A ground-state bootstrap for the J₁–J₂ XX chain

Each site n ∈ ℤ has a spin ½, with Pauli matrices Xₙ, Yₙ, Zₙ, and

H = Σₙ [XₙXₙ₊₁ + YₙYₙ₊₁ + 1.5 (XₙXₙ₊₂ + YₙYₙ₊₂)].

Without a trial state, bound ⟨YₙYₙ₊₁⟩ and the energy per site, e, in every translation-invariant ground state.

Bounds are rounded outwards (lower ones down, upper ones up). Widths and percentages come from the printed bounds.

A ground state is stationary and no local operator A can lower its energy, so ⟨[H, A]⟩ = 0 and ⟨A†[H, A]⟩ ≥ 0. Here

[H, Xₙ] = 2i(−Yₙ₋₁Zₙ − ZₙYₙ₊₁ − 1.5Yₙ₋₂Zₙ − 1.5ZₙYₙ₊₂),
[H, Yₙ] = 2i(Xₙ₋₁Zₙ + ZₙXₙ₊₁ + 1.5Xₙ₋₂Zₙ + 1.5ZₙXₙ₊₂),
[H, Zₙ] = 2i(−Xₙ₋₁Yₙ + Yₙ₋₁Xₙ + XₙYₙ₊₁ − YₙXₙ₊₁ − 1.5Xₙ₋₂Yₙ + 1.5Yₙ₋₂Xₙ + 1.5XₙYₙ₊₂ − 1.5YₙXₙ₊₂).

A semidefinite program over locally translation-invariant density matrices on four spins gives only ⟨YₙYₙ₊₁⟩ ≥ −1. Each line adds one equation, or the real part of one inequality, rescaled and with its strings translated to the origin. It was picked for its gain and brevity, from up to 12 violated ones tried at that step. Its value at the previous optimum and the program's new bound follow. Any last steps that gained almost nothing are left out.
- A = 3X₁X₂ + Z₁Z₂: ⟨X₁X₂ + Y₁Y₂ + 3X₁X₃ + 24Y₁Y₃ − 9Y₁Y₄⟩ ≤ 0 (was 32.00), and now ⟨YₙYₙ₊₁⟩ ≥ −0.575.

Starting afresh from ⟨YₙYₙ₊₁⟩ ≤ 1:
- A = 3X₁ + iZ₁Y₂: ⟨2X₁X₂ + 29Y₁Y₂ + 6X₁X₃ + 36Y₁Y₃ + 9Y₁Y₄⟩ ≤ −6 (was 74.00), and now ⟨YₙYₙ₊₁⟩ ≤ 0.384.
- A = 2X₁X₂ + Y₁Y₂ + Z₁Z₂: ⟨X₁X₂ + Y₁Y₂ − 4X₁X₃ − 11Y₁Y₃ + 3X₁X₄ + 6Y₁Y₄⟩ ≥ 0 (was −2.45), and now ⟨YₙYₙ₊₁⟩ ≤ 0.383.
- A = X₁ − 3X₂: ⟨10Y₁Y₂ + 3Z₁Z₂ + 15Y₁Y₃⟩ ≤ 0 (was 1.34), and now ⟨YₙYₙ₊₁⟩ ≤ 0.378.
- A = Z₁ − 2Z₂ − 2iX₁Y₂: ⟨34X₁X₂ + 28Y₁Y₂ − 12Z₁Z₂ + 35X₁X₃ + 31Y₁Y₃ + 12X₁X₄ + 6Y₁Y₄⟩ ≤ −12 (was −0.47), and now ⟨YₙYₙ₊₁⟩ ≤ 0.375.

Starting afresh from e ≤ 3.562:
- A = Z₁ − iX₁Y₂ + iY₁X₂: ⟨11X₁X₂ + 11Y₁Y₂ − 4Z₁Z₂ + 11X₁X₃ + 11Y₁Y₃ + 3X₁X₄ + 3Y₁Y₄⟩ ≤ −4 (was 33.13), and now e ≤ 0.543.
- A = X₁X₂ + Y₁Y₂ + 2Z₁Z₂: ⟨X₁X₂ + Y₁Y₂ − 11X₁X₃ − 11Y₁Y₃ + 6X₁X₄ + 6Y₁Y₄⟩ ≥ 0 (was −20.55), and now e ≤ 0.001.
- A = Y₁ − Y₂ − iZ₁X₂: ⟨9X₁X₂ + 2Z₁Z₂ + 11X₁X₃ + 6Y₁Y₃ + 3X₁X₄⟩ ≤ −2 (was 2.00), and now e ≤ −0.041.

The state may be averaged over complex conjugation and over the Pauli strings that commute with H, which settles many equations. With the remaining ones that fit the window (for single strings A within it), and the inequalities of all A on k adjacent spins, the bounds are as follows. Widths are those of e, relative to the estimate |e| ≈ 1.95469 from the trial state below.

spins | k | equations | ⟨YₙYₙ₊₁⟩ | e | width / |e| | time
3 | 1 | 0 | −0.751 to 0.376 | −3.001 to 0.001 | 154% | 0.04 s
4 | 2 | 0 | −0.571 to 0.365 | −3.001 to −0.403 | 133% | 0.08 s
5 | 3 | 6 | −0.497 to 0.235 | −2.171 to −0.793 | 70% | 0.3 s
6 | 4 | 18 | −0.380 to 0.148 | −2.1566 to −1.169 | 51% | 5 s

A matrix-product state of bond dimension 32 has ⟨YₙYₙ₊₁⟩ = −0.0566 and proves e ≤ −1.95469. On six spins:

conditions | ⟨YₙYₙ₊₁⟩
equations only | −0.793 to 0.921
equations, k = 1 | −0.699 to 0.376
equations, k = 2 | −0.522 to 0.344
equations, k = 3 | −0.468 to 0.204
equations, k = 4 | −0.380 to 0.148
e ≤ −1.95469 only | −0.227 to 0.095
equations, k = 4, e ≤ −1.95469 | −0.185 to 0.060

The interval from commutators, of width 0.528, is 1.6 times wider than the one from the trial energy, of width 0.322. On six spins positivity alone gives e ≥ −2.1636, and commutators raise that to −2.1566, closing about 3% of its gap to −1.95469. Without a trial state, the best bounds are −0.380 ≤ ⟨YₙYₙ₊₁⟩ ≤ 0.148 and −2.1566 ≤ e ≤ −1.169. They come from the first table's row for six spins. The programs' certificates are not printed.